Boundary terms in a cluster bound for the spinless t–V model on a chain with triangles, four-rings and four sites per cell at n = 1/2

Spinless fermions move on an infinite one-dimensional lattice with sites A, B, C and D in each cell. Each cell's bonds, with the far end's cell offset in brackets, are of five types:
  α: A–B, A–C
  β: B–C
  γ: B–D, C–D
  δ: B–B(1), C–C(1)
  ζ: D–D(1)
Coordination numbers are 2 for A, 5 for B and C, and 4 for D.

  H = Σ_bonds [−t T_ij + V q_i q_j],

with T_ij = c†_i c_j + h.c. and q_i = n_i − ½. Here t = 1 and V = −1. There are n = 1/2 fermions per site, or 2 per cell, and e is the ground-state energy per site.

Take the cluster B0 D0 A1 B1 C1 D1 B2 D2, with sites numbered 1 to 8 in that order. Sites are named by position, so B1 is site B of cell 1. Which equalities between the means of equivalent operators raise its lower bound on e most, starting from equal weights?

Bounds are rounded outwards (lower ones down, upper ones up). Gaps and percentages come from the printed numbers.

Averaging a ground state over the lattice's symmetries keeps its energy and gives equivalent terms equal means. The equivalent sites are B ~ C. So if a cluster operator h has the same total coefficient, for each type of term, as one cell of H − μ Σ q_i, then 4e = ⟨h⟩, which is at least the lowest level λ of h over all sectors of particle number. Each bound has its own best μ, and a cluster's means refer to a mixture of the lowest states of h with the right density. The cluster has the bonds α 34 35, β 45, γ 12 46 56 78, δ 14 47, ζ 26 68. Equal weights give
  h = −(T_14 + T_34 + T_35 + T_45 + T_47) − 0.5(T_12 + T_26 + T_46 + T_56 + T_68 + T_78) − (q_1 q_4 + q_3 q_4 + q_3 q_5 + q_4 q_5 + q_4 q_7) − 0.5(q_1 q_2 + q_2 q_6 + q_4 q_6 + q_5 q_6 + q_6 q_8 + q_7 q_8) − μ[q_3 + 0.5(q_1 + q_4 + q_5 + q_7) + (1/3)(q_2 + q_6 + q_8)],
and e ≥ −0.9011 at μ ≈ 0.61. The largest sector has 70 states. Some of the means that should agree are (uncertified)
  T_34 0.467, T_35 0.700;
  q_3 q_4 −0.044, q_3 q_5 −0.108;
  T_12 0.582, T_46 0.076, T_56 0.412;
  q_1 q_2 −0.060, q_4 q_6 0.002, q_5 q_6 −0.024;
  q_1 0.099, q_4 −0.029, q_5 −0.105.

Upper bounds come from trial states. Uncorrelated sites, filled at random, have energy 0. A Hartree–Fock state with about equal densities on equivalent sites gives e ≤ −0.7287. Matrix-product states of bond dimension 16, 40 and 100 give e ≤ −0.7307, −0.7416 and −0.7440. A gap is the distance from a lower bound to −0.7440, relative to the energy 0.7440 gained over the uncorrelated sites.

If operators F and G are equivalent in the lattice, a multiple of F − G may be added to h, and the best one forces ⟨F⟩ = ⟨G⟩. Below, operators are averaged over the permutations generated by (1 7)(2 8). For the five types of operator whose means disagree most, among simple ones on up to three orbitals, imposing just the most violated relation gives
  T_12 − T_46, with mean 0.506: e ≥ −0.8662;
  T_35 − T_34, with mean 0.233: e ≥ −0.8934;
  q_1 − q_5, with mean 0.204: e ≥ −0.8911;
  q_6 T_24 − q_2 T_16, with mean 0.200: e ≥ −0.8708;
  q_4 T_16 − q_1 T_24, with mean 0.190: e ≥ −0.8701.
Each step below makes such trials and keeps the best, reoptimizing all coefficients. An arrow is a translation, and ~ another symmetry.
step | F | G | their sites | ⟨F⟩, ⟨G⟩ before | both after | lower bound | its rise as a share of the starting gap
1 | T_12 | T_46 | B0 D0 → B1 D1 | 0.582, 0.076 | 0.373 | −0.8662 | 22%
2 | T_35 | T_34 | A1 C1 ~ A1 B1 | 0.738, 0.387 | 0.543 | −0.8483 | 11%
3 | q_1 | q_5 | B0 ~ C1 | 0.159, −0.179 | −0.006 | −0.8351 | 8.4%
4 | q_2 T_48 | q_2 T_58 | D0 B1 D2 ~ D0 C1 D2 | 0.018, −0.057 | −0.011 | −0.8319 | 2.0%
5 | q_2 | q_6 | D0 → D1 | 0.122, 0.004 | 0.030 | −0.8300 | 1.2%
6 | q_1 q_2 | q_4 q_6 | B0 D0 → B1 D1 | −0.002, −0.035 | −0.029 | −0.8270 | 1.9%
7 | q_5 T_46 | q_4 T_56 | C1 B1 D1 ~ B1 C1 D1 | −0.046, −0.076 | −0.063 | −0.8260 | 0.6%
8 | q_3 T_25 | q_3 T_24 | A1 D0 C1 ~ A1 D0 B1 | 0.116, 0.098 | 0.104 | −0.8255 | 0.3%
9 | q_2 T_56 | q_6 T_12 | D0 C1 D1 ~ D1 B0 D0 | 0.031, 0.013 | 0.011 | −0.8248 | 0.4%
10 | q_2 T_15 | q_6 T_15 | D0 B0 C1 ~ D1 B0 C1 | 0.005, −0.014 | −0.008 | −0.8244 | 0.3%
11 | q_6 T_14 | q_2 T_14 | D1 B0 B1 ~ D0 B0 B1 | 0.016, 0.002 | 0.010 | −0.8240 | 0.3%
12 | q_4 T_16 | q_1 T_24 | B1 B0 D1 ~ B0 D0 B1 | −0.097, −0.107 | −0.100 | −0.8237 | 0.2%
13 | q_1 T_26 | q_5 T_26 | B0 D0 D1 ~ C1 D0 D1 | −0.001, −0.012 | −0.006 | −0.8234 | 0.2%
14 | q_2 T_35 | q_2 T_34 | D0 A1 C1 ~ D0 A1 B1 | 0.026, 0.014 | 0.017 | −0.8232 | 0.1%
15 | q_4 T_28 | q_5 T_28 | B1 D0 D2 ~ C1 D0 D2 | −0.006, −0.026 | −0.009 | −0.8230 | 0.1%

Steps 4, 7, 8, 9, 10, 11, 12, 13, 14 and 15 bring in operators that h did not contain. Rounded to three decimals, the final certificate, at μ = 0.231, adds to h
  0.787(T_12 − T_46) + 0.361(T_35 − T_34) + 0.208(q_1 − q_5) + 0.127(q_2 T_48 − q_2 T_58) + 0.112(q_2 − q_6) + 0.682(q_1 q_2 − q_4 q_6) + 0.16(q_5 T_46 − q_4 T_56) + 0.208(q_3 T_25 − q_3 T_24) + 0.522(q_2 T_56 − q_6 T_12) + 0.162(q_2 T_15 − q_6 T_15) + 0.256(q_6 T_14 − q_2 T_14) + 0.268(q_4 T_16 − q_1 T_24) + 0.17(q_1 T_26 − q_5 T_26) + 0.173(q_2 T_35 − q_2 T_34) + 0.082(q_4 T_28 − q_5 T_28).
With 0, 1, 2, … fermions the lowest levels are about −1.54, −3.08, −3.23, −3.292, −3.292, −3.292, −3.292, −3.279, −2.46. The proved minimum gives e ≥ −3.2921/4 ≥ −0.8231. A separate certificate, not shown, has less rounded coefficients, and its own minimum over all particle numbers gives −0.8230.

Optimizing the weights of H's terms imposes 9 relations and gives −0.8264. Whole families add to that:
family | more relations | lower bound | share of that gap closed
+ q_k T_ij | 23 | −0.8222 | 5.1%
+ q_k q_i q_j | 7 | −0.8258 | 0.7%
+ T_ij | 2 | −0.8259 | 0.6%
+ q_i q_j | 2 | −0.8261 | 0.4%
+ the families on up to two orbitals together | 4 | −0.8255 | 1.1%
+ the families on up to three orbitals together | 34 | −0.8221 | 5.2%
The single families' largest mismatches at the optimized weights are q_2 T_48 −0.002 against q_2 T_58 −0.048; q_3 q_5 q_6 −0.008 against q_3 q_4 q_6 −0.013; T_24 −0.006 against T_25 −0.068; q_2 q_5 −0.010 against q_2 q_4 −0.019.
The last row took 0.8 s from a warm start, and the 15 chosen relations reach 99% of its gain over their starting point.

The gap 0.0781 of the best bound splits among the terms of H by the difference of their uncertified means:
term | coefficient per site | mean in the bound | in the best trial state | part of the gap
T_ij on α bonds | −0.5 | 0.52150 | 0.52763 | −0.003
q_i q_j on α bonds | −0.5 | −0.05445 | −0.05652 | 0.001
T_ij on β bonds | −0.25 | 0.29950 | 0.26126 | 0.010
q_i q_j on β bonds | −0.25 | −0.02510 | −0.01278 | −0.003
T_ij on γ bonds | −0.5 | 0.38479 | 0.32437 | 0.030
q_i q_j on γ bonds | −0.5 | −0.02374 | −0.00699 | −0.008
T_ij on δ bonds | −0.5 | 0.48176 | 0.38417 | 0.049
q_i q_j on δ bonds | −0.5 | −0.04989 | −0.02176 | −0.014
T_ij on ζ bonds | −0.25 | 0.55787 | 0.45588 | 0.025
q_i q_j on ζ bonds | −0.25 | −0.06404 | −0.02993 | −0.009

Result: −0.8221 ≤ e ≤ −0.7440, a gap of 10%. The lower bound comes from adding the families on up to three orbitals together, by a separate certificate that is not shown. The best mean-field energy found, −0.7287, is too high by 0.0153 to 0.0934.